Casimir bounds for spins 1/2 on a centred truncated tetrahedron

All 13 sites have spin s = 1/2. H = Σ J Sᵢ·Sⱼ over 30 bonds:
J = 1 on the path 1–2–…–12, 1–11, 1–12, 2–4, 3–9, 5–7, 6–12, 8–10
J = −1 on 1–13, 2–13, 3–13, 4–13, 5–13, 6–13, 7–13, 8–13, 9–13, 10–13, 11–13, 12–13
Bound E₀, the lowest of its 8192 energies, by splitting H into solvable pieces.

Bounds are rounded outwards (lower ones down, upper ones up). Gaps, the slack and its shares come from the printed numbers.

If H is a sum of pieces, E₀ is at least the sum of their lowest eigenvalues. S(A) sums the spins on the sites A, so S(A)² = Σ s(s+1) + 2Σ Sᵢ·Sⱼ. Two such spins of sizes a and b, coupled to c (written a ⊗ b → c), have S(A)·S(B) = [c(c+1) − a(a+1) − b(b+1)]/2. Images are under the 24 symmetries generated by (1 2)(3 11)(4 12)(5 6)(9 10), (3 4)(5 9)(6 10)(7 8)(11 12) and (1 9 5)(2 3 4)(6 11 8)(7 12 10).

Minimizing each bond, E₀ ≥ −18×(1/2)×(1/2 + 1) − 12×(1/2)×(1/2) = −16.5. That would need S₁·S(2,11,12) = −3×0.75 = −2.25, below its minimum −1.25.

A star is a site with some of its neighbours. A linear program shares the couplings among stars:
  0.5 S₁·S(2,11,12) ≥ −0.5×(1/2)×(3/2 + 1) = −0.625 [12 images]
  −S₁·S₁₃ ≥ −(1/2)×(1/2) = −0.25 [12 images]
Pairs in several pieces get their full J: 2×0.5 = 1 on 1–2, 1–11 (and pairs equivalent by symmetry). So E₀ ≥ −12×0.625 − 12×0.25 = −10.5. Triangles and tetrahedra such as S(1,11,12,13)² gain nothing. Bicliques such as S(1,13)·S(2,11,12) gain nothing.

S(A)², S(B)² and S(A)·S(B) commute, so mixed pieces are solvable too, bonded or not:
  −(82/125) S₁₃·S(1…12) + (41/500) S(1…12)² is least at 1/2 ⊗ 2 → 5/2: −(82/125)×1 + (41/500)×6 = −41/250
  −(23/500) S₁·S(3,4,6,10,13) + (1/200) S(3,4,6,10,13)² is least at 1/2 ⊗ 3/2 → 2: −(23/500)×(3/4) + (1/200)×(15/4) = −63/4000 [12 images]
  −(3/50) S(1,2,3)·S(8,10,13) + (3/100) S(1,2,3)² + (1/100) S(8,10,13)² is least at 3/2 ⊗ 3/2 → 3: −(3/50)×(9/4) + (3/100)×(15/4) + (1/100)×(15/4) = 3/200 [24 images]
  −(13/500) S(1,2,7)·S(9,10,13) + (7/500) S(1,2,7)² + (1/200) S(9,10,13)² is least at 1/2 ⊗ 1/2 → 1: −(13/500)×(1/4) + (7/500)×(3/4) + (1/200)×(3/4) = 31/4000 [12 images]
  (27/100) S₁·S(2,11,12) + (9/200) S(2,11,12)² is least at 1/2 ⊗ 3/2 → 1: (27/100)×(−5/4) + (9/200)×(15/4) = −27/160 [12 images]
  (3/250) S(1,11,12)² ≥ (3/250)×(1/2)×(3/2) = 9/1000; likewise S(2,3,4)², S(5,6,7)² and S(8,9,10)²
  −(1/500) S₁·S₅ ≥ −(1/500)×(1/2)×(1/2) = −1/2000 [12 images]
  (1/500) S₁·S₁₁ ≥ −(1/500)×(1/2)×(1/2 + 1) = −3/2000 [12 images]
Pairs in several pieces get their full J: 2×27/100 + 41/250 + 4×3/50 + 2×7/250 = 1 on 1–2; 41/250 + 9/100 + 3/50 + 1/100 − 2×13/500 − 2×23/500 − 3×3/50 = 0 on 1–3; 41/250 + 1/100 − 1/500 − 2×13/500 − 2×3/50 = 0 on 1–5; 41/250 + 2×7/250 + 2×1/100 − 4×3/50 = 0 on 1–7; 2×27/100 + 41/250 + 9/100 + 2×3/50 + 3/125 + 2×1/50 + 2×1/100 + 1/500 = 1 on 1–11; 4×1/50 + 6×1/100 − 3×13/500 − 23/500 − 6×3/50 − 82/125 = −1 on 1–13 (and pairs equivalent by symmetry). Subtract the squares' s(s+1) terms, (1653/250)×(3/4) = 4959/1000. So E₀ ≥ −41/250 − 12×63/4000 + 24×3/200 + 12×31/4000 − 12×27/160 + 4×9/1000 − 12×1/2000 − 12×3/2000 − 4959/1000 = −859/125.

Any state's mean energy bounds E₀ from above. A collinear state with 2, 5, 8, 11 down frustrates 1–12, 2–13, 3–4, 3–9, 5–13, 6–7, 6–12, 8–13, 9–10, 11–13 and gives −20×0.25 + 10×0.25 = −2.5. In a coupled state Sᵢ acts as gᵢS(A) (projection theorem), with g = 1 at first. Joining A to B adds the energy K times the product S(A)·S(B), where K = Σ J gᵢgⱼ over the bonds between them:
  Align S(2,12) to 1: g = 1/2.
  Align S(7,9) to 1: g = 1/2.
  S₁₀ with S₁₁, 1/2 ⊗ 1/2 → 0: product (0 − 0.75 − 0.75)/2 = −0.75, K = 1, energy −0.75.
  S₁ with S(2,12), 1/2 ⊗ 1 → 1/2: product (0.75 − 0.75 − 2)/2 = −1, K = 2×1×(1/2) = 1, energy −1; g scales by (0.75 − 1)/0.75 = −1/3 and 4/3.
  S(7,9) with S₈, 1 ⊗ 1/2 → 1/2: product (0.75 − 2 − 0.75)/2 = −1, K = 2×1×(1/2) = 1, energy −1; g scales by (2 − 1)/0.75 = 4/3 and −1/3.
  S₄ with S(7,8,9), 1/2 ⊗ 1/2 → 1: product (2 − 0.75 − 0.75)/2 = 0.25, K = 0, energy 0; g scales by 1/2 and 1/2.
  S₃ with S(4,7,8,9), 1/2 ⊗ 1 → 1/2: product (0.75 − 0.75 − 2)/2 = −1, K = 1×(1/2) + 1×(1/3) = 5/6, energy −5/6; g scales by (0.75 − 1)/0.75 = −1/3 and 4/3.
  S(1,2,12) with S₅, 1/2 ⊗ 1/2 → 1: product (2 − 0.75 − 0.75)/2 = 0.25, K = 0, energy 0; g scales by 1/2 and 1/2.
  S(1,2,5,12) with S₆, 1 ⊗ 1/2 → 1/2: product (0.75 − 2 − 0.75)/2 = −1, K = 1×(1/2) + 1×(1/3) = 5/6, energy −5/6; g scales by (2 − 1)/0.75 = 4/3 and −1/3.
  S(1,2,5,6,12) with S(3,4,7,8,9), 1/2 ⊗ 1/2 → 0: product (0 − 0.75 − 0.75)/2 = −0.75, K = 2×1×(−1/3)×(4/9) + 2×1×(4/9)×(2/3) + 1×(2/3)×(2/3) = 20/27, energy −5/9.
So E₀ ≤ −0.75 − 2×1 − 2×5/6 − 5/9 = −179/36, with S = 1/2 carried by S₁₃.

method | certified E₀ | relative gap to −5.7009
30 bonds | ≥ −16.5000 | 189%
+ 4215 stars | ≥ −10.5000 | 84%
+ 26 triangles and tetrahedra | ≥ −10.5000 | 84%
+ 48 bicliques | ≥ −10.5000 | 84%
89 pieces as above | ≥ −6.8720 | 21%
best mixed pieces found on pairs, ≤ 6 connected sites, stars or bicliques (0.2 s) | ≥ −6.8346 | 20%
SDP, ⟨O†O⟩ ≥ 0 for O linear in the spins (6 moments, <0.1 s) | ≥ −9.9001 | 74%
SDP, O quadratic (113 moments, 0.2 s) | ≥ −5.9296 | 4.0%
collinear | ≤ −2.5000 | 56%
coupled | ≤ −4.9722 | 13%
diagonalization (blocks ≤ 572, 0.3 s) | −5.7010 to −5.7009 | 0

Uncertified ⟨Sᵢ·Sⱼ⟩, averaged over images, in the ground state (coupled state in brackets): −0.585 (−0.458) on 1–2, −0.182 (−0.185) on 1–11, 0.000 (0.000) on 1–13. The last split's slack, −5.7009 + 6.872 = 1.1711, divides among its pieces by how far their means in that state (from unrounded correlations) exceed their minima:
piece | mean | minimum | share with images
−0.06 S(1,2,3)·S(8,10,13) + 0.03 S(1,2,3)² + 0.01 S(8,10,13)² | 0.0343 | 0.015 | 40%
0.27 S₁·S(2,11,12) + 0.045 S(2,11,12)² | −0.1517 | −27/160 | 17%
−0.656 S₁₃·S(1…12) + 0.082 S(1…12)² | 0.00 | −0.164 | 14%
−0.046 S₁·S(3,4,6,10,13) + 0.005 S(3,4,6,10,13)² | −0.0026 | −63/4000 | 13%
−0.026 S(1,2,7)·S(9,10,13) + 0.014 S(1,2,7)² + 0.005 S(9,10,13)² | 0.0194 | 31/4000 | 12%
0.012 S(1,11,12)² | 0.0139 | 0.009 | 2%
0.002 S₁·S₁₁ | −0.0004 | −0.0015 | 1%
−0.002 S₁·S₅ | 0.0002 | −0.0005 | 1%

Diagonalization finds S = 1/2 for the ground state. It puts other total spins, led by 3/2, above −5.5132, so at least 0.1877 higher.